Bounds on the addition energy of a 10-site piece of the triangular lattice in the Hubbard model

The sites, with one orbital each, lie on a triangular grid:

 1   2   3   4   5
   6   7   8   9
        10

The 17 nearest-neighbour bonds are 1–2–3–4–5, 6–7–8–9, 1–6, 2–6, 2–7, 3–7, 3–8, 4–8, 4–9, 5–9, 7–10 and 8–10. The Hamiltonian is H = −t Σ hᵢⱼ + U Σ nᵢ↑nᵢ↓, where hᵢⱼ = Σσ (c†ᵢσ cⱼσ + h.c.) hops along a bond. Here t = 1 and U = 6, so energies are in units of t.

E(N) is the lowest energy of this finite lattice model with N electrons and any spin. We bound Δ = E(13) + E(11) − 2E(12).

Bounds are rounded outwards (lower ones down, upper ones up). Differences and percentages come from the printed numbers.

The one-electron levels are −3.7690, −2.4142, −1.2423, −0.3495, 0.4142, 0.7667, 1, 1.5941 and 2 (twice), so 12 free electrons close a shell below a gap of 0.2333. Site by site, the frontier orbitals are (0.37, 0.14, 0.13, 0.14, 0.37, −0.42, −0.19, −0.19, −0.42, 0.49) at 0.7667 and (0, 0.50, 0, −0.50, 0, −0.50, 0, 0, 0.50, 0) at 1.

energy | N = 11 | N = 12 | N = 13 | second difference
free electrons | −13.9549 | −13.1882 | −12.1882 | 0.2333
least interaction energy | 6 | 12 | 18 | 0
best determinant found (upper bounds) | 0.345 | 5.168 | 10.221 | 0.230
Lanczos vector (upper bounds) | −0.931 | 3.954 | 9.500 | 0.661

The Lanczos vectors have spins 1/2, 1 and 1/2. To prove Δ > 0, lower bounds on E(11) and E(13) must add up to more than 2×(3.954) = 7.908. For each N we minimize ⟨H⟩ over moments for which ⟨A†B⟩ is a positive semidefinite matrix and ⟨A†(Σnᵢ − N)⟩ = 0, averaging over the symmetry (1↔5, 2↔4, 6↔9, 7↔8), and verify the dual solution in interval arithmetic. For N = 11 and 13 every multiplet has a member with total Sᶻ = ½, so that is fixed too. Rung 0 draws A and B from 1, cᵢσ, nᵢ, nᵢ↑nᵢ↓, cᵢ↑cᵢ↓ and the spins Sᵢ, and each later rung adds a family, all together with adjoints, spin-rotated images and i ↔ j.

rung | added | most moments | seconds | E(11) ≥ | E(12) ≥ | E(13) ≥ | Δ ≥ | Δ ≤
0 | – | 331 | 0.3 | −7.807 | −1.086 | 5.811 | −9.904 | 10.741
1 | nᵢ↓cᵢ↑ on the 10 sites | 473 | 0.4 | −3.147 | 1.856 | 7.834 | −3.221 | 4.857
2 | Sᶻᵢcⱼ↑ + S⁻ᵢcⱼ↓ on the 17 bonds | 1554 | 6.1 | −1.805 | 3.175 | 8.835 | −0.878 | 2.219
3 | Sᶻᵢcₖ↑ + S⁻ᵢcₖ↓ on the 16 pairs i, k two bonds apart | 3461 | 31 | −1.631 | 3.327 | 8.964 | −0.575 | 1.915
4 | Sᵢ×Sⱼ on the 17 bonds | 3629 | 43 | −1.631 | 3.327 | 8.964 | −0.575 | 1.915

No rung decides the sign of Δ, which the trial states put at 0.661. The last brackets on the three energies are 0.700, 0.627 and 0.536 wide, which makes that on Δ 2.490 wide, or 377% of the trial states' |Δ|.

Rung 2 gives these bounds when it is told less about the sector.

rung 2 with | E(11) ≥ | E(12) ≥ | E(13) ≥ | Δ ≥ | Δ ≤
no condition on Sᶻ | −1.824 | 3.175 | 8.819 | −0.913 | 2.219
only ⟨Σnᵢ⟩ = N | −1.824 | 3.175 | 8.818 | −0.914 | 2.219

These are some of the last rung's uncertified moments, with the symmetry-averaged trial states' in brackets.

moment | N = 11 | N = 12 | N = 13
⟨n₁⟩ | 1.071 (1.055) | 1.198 (1.225) | 1.337 (1.361)
⟨n₂⟩ | 1.106 (1.094) | 1.197 (1.188) | 1.271 (1.234)
⟨n₃⟩ | 1.131 (1.157) | 1.211 (1.204) | 1.301 (1.233)
⟨n₆⟩ | 1.102 (1.101) | 1.208 (1.211) | 1.300 (1.284)
⟨n₇⟩ | 1.109 (1.122) | 1.207 (1.208) | 1.288 (1.298)
⟨n₁₀⟩ | 1.092 (1.099) | 1.168 (1.132) | 1.307 (1.412)
Σ⟨nᵢ↑nᵢ↓⟩ | 1.429 (1.476) | 2.270 (2.340) | 3.162 (3.220)

Around other electron numbers, rung 2 gives:

N | E(N) ≥ | E(N) ≤ | Δ ≥ | trial Δ | Δ ≤
8 | −10.291 | −9.556 | – | – | –
9 | −8.499 | −7.720 | −0.797 | 0.733 | 2.291
10 | −5.946 | −5.151 | −0.002 | 1.651 | 3.241
11 | −1.805 | −0.931 | −0.909 | 0.665 | 2.413
12 | 3.175 | 3.954 | −0.878 | 0.661 | 2.219
13 | 8.835 | 9.500 | −0.795 | 0.448 | 1.778
14 | 15.030 | 15.494 | −0.408 | 0.676 | 1.604
15 | 21.745 | 22.164 | −0.519 | 0.320 | 1.158
16 | 28.779 | 29.154 | – | – | –